A strict-correlation bound on the ground state of four electrons hopping on 7 sites of a triangular lattice

A finite lattice model has four spin-½ electrons, at most two per site. Along two unit vectors at 60°, the sites are A (1,0), B (0,1), C (1,1), D (2,1), E (1,2), F (0,3), G (1,3):

   A
  B C D
     E
    F G

The Coulomb pair energy 120/r is rounded to w = 120, 69, 60, 45, 40 at squared distances r² = 1, 3, 4, 7, 9. A pair on one site has w = 240. A trap 36r² around C gives the rounded site energies v = A 36, B 36, C 0, D 36, E 36, F 108, G 144. With n_i counting the particles on site i, the Hamiltonian is Ĥ = T + Σ v_i n_i + W, where W is the total repulsion and T hops with amplitude −t = −10 along the bonds AB, AC, BC, CD, CE, DE, EF, EG, FG. E₀ is its lowest eigenvalue.

Bounds are rounded outwards (lower ones down, upper ones up). Gaps come from the printed numbers.

The pair energies are
    A   B   C   D   E   F   G
A 240 120 120  69  60  45  40
B     240 120  60  69  60  45
C         240 120 120  69  60
D             240 120  60  69
E                 240 120 120
F                     240 120
G                         240

Upper bounds. Without hopping, the best configuration (list of occupied sites) is ABDF, with repulsion 120 + 69 + 45 + 60 + 60 + 60 = 414 and site energy 216, so E₀ ≤ 630. A trial vector from diagonalizing 441 states of least |S_z| gives E₀ ≤ 605.10, with ⟨n⟩ = A 0.93, B 0.92, C 0.17, D 0.95, E 0.26, F 0.63, G 0.13 (rounding makes them total 3.99). Gaps are relative to the 24.90 that hopping gains.

Lower bounds. For any potential u, Ĥ = (T + Σ (v_i + u_i) n_i) + (W − Σ u_i n_i). The first part describes free fermions, and is at least the sum of its lowest filled levels, which are rounded down here. The second is classical, and is at least its minimum over the 161 configurations.
1. Take u = 0. The filled levels sum to −2·10.95 + 2·25.37 = 28.84. The classical minimum is 403, at ABDG (tied with ADFG). So E₀ ≥ 431.84 (gap 696%).
2. Take u = −v, which leaves bare hopping. The filled levels sum to −2·28.14 − 2·17.33 = −90.94. The classical minimum is 414 + 216 = 630, at ABDF. So E₀ ≥ 539.06 (gap 265%).
3. Take the mean field of the trial occupations, Σ_{j≠i} w_ij ⟨n_j⟩ + 120⟨n_i⟩, rounded and shifted: u = (80, 84, 162, 55, 99, 11, 0). The filled levels sum to 2·86.27 + 2·104.71 = 381.96. The classical minimum is 474 − 301 = 173, at BCDG. So E₀ ≥ 554.96 (gap 201%).
4. Maximize over u, which is Kohn–Sham theory with the strictly correlated functional, and round: u = (83, 85, 154, 74, 95, 11, 0). The filled levels sum to 2·98.82 + 2·107.27 = 412.18. The classical minimum is 498 − 337 = 161, at ABDE (tied with ABDF, ABDG, ACDF and BCDG). So E₀ ≥ 573.18 (gap 128%).

Before u is rounded, mixtures of the free ground states and of the classical minima share one density, A 0.96, B 0.81, C 0.23, D 1.00, E 0.50, F 0.40, G 0.10 (uncertified). The determinant of the filled levels is itself a trial state, with energy at most 686.2, which is worse than not hopping at all. The gap of 31.92 has two sources: the trial vector lies 24.00 above step 4's sum of levels and 7.92 above its classical minimum. Eight of the vector's likeliest configurations are
configuration | repulsion W | Σu | W − Σu above its minimum | probability
ABDF | 120 + 69 + 45 + 60 + 60 + 60 = 414 | 253 | 0 | 0.474
ABDE | 120 + 69 + 60 + 60 + 69 + 120 = 498 | 337 | 0 | 0.197
ABDG | 120 + 69 + 40 + 60 + 45 + 69 = 403 | 242 | 0 | 0.099
ACDF | 120 + 69 + 45 + 120 + 69 + 60 = 483 | 322 | 0 | 0.058
BCDF | 120 + 60 + 60 + 120 + 69 + 60 = 489 | 324 | 4 | 0.046
ABEF | 120 + 60 + 45 + 69 + 60 + 120 = 474 | 274 | 39 | 0.017
AADF | 240 + 69 + 45 + 69 + 45 + 60 = 528 | 251 | 116 | 0.011
BCDG | 120 + 60 + 45 + 120 + 60 + 69 = 474 | 313 | 0 | 0.0097

Changing the hopping, with u optimized anew and each gap relative to that hopping's gain:
t | E₀ ≥, with u = 0 | E₀ ≥, best u | E₀ ≤ | gap
2 | 470.0 | 623.81 | 628.97 | 501%
8 | 443.5 | 587.57 | 613.53 | 158%
10 | 431.8 | 573.18 | 605.10 | 128%
20 | 363.0 | 496.95 | 547.77 | 62%
80 | −135.9 | −23.04 | 52.64 | 13%
200 | −1209.8 | −1107.10 | −1023.58 | 5.1%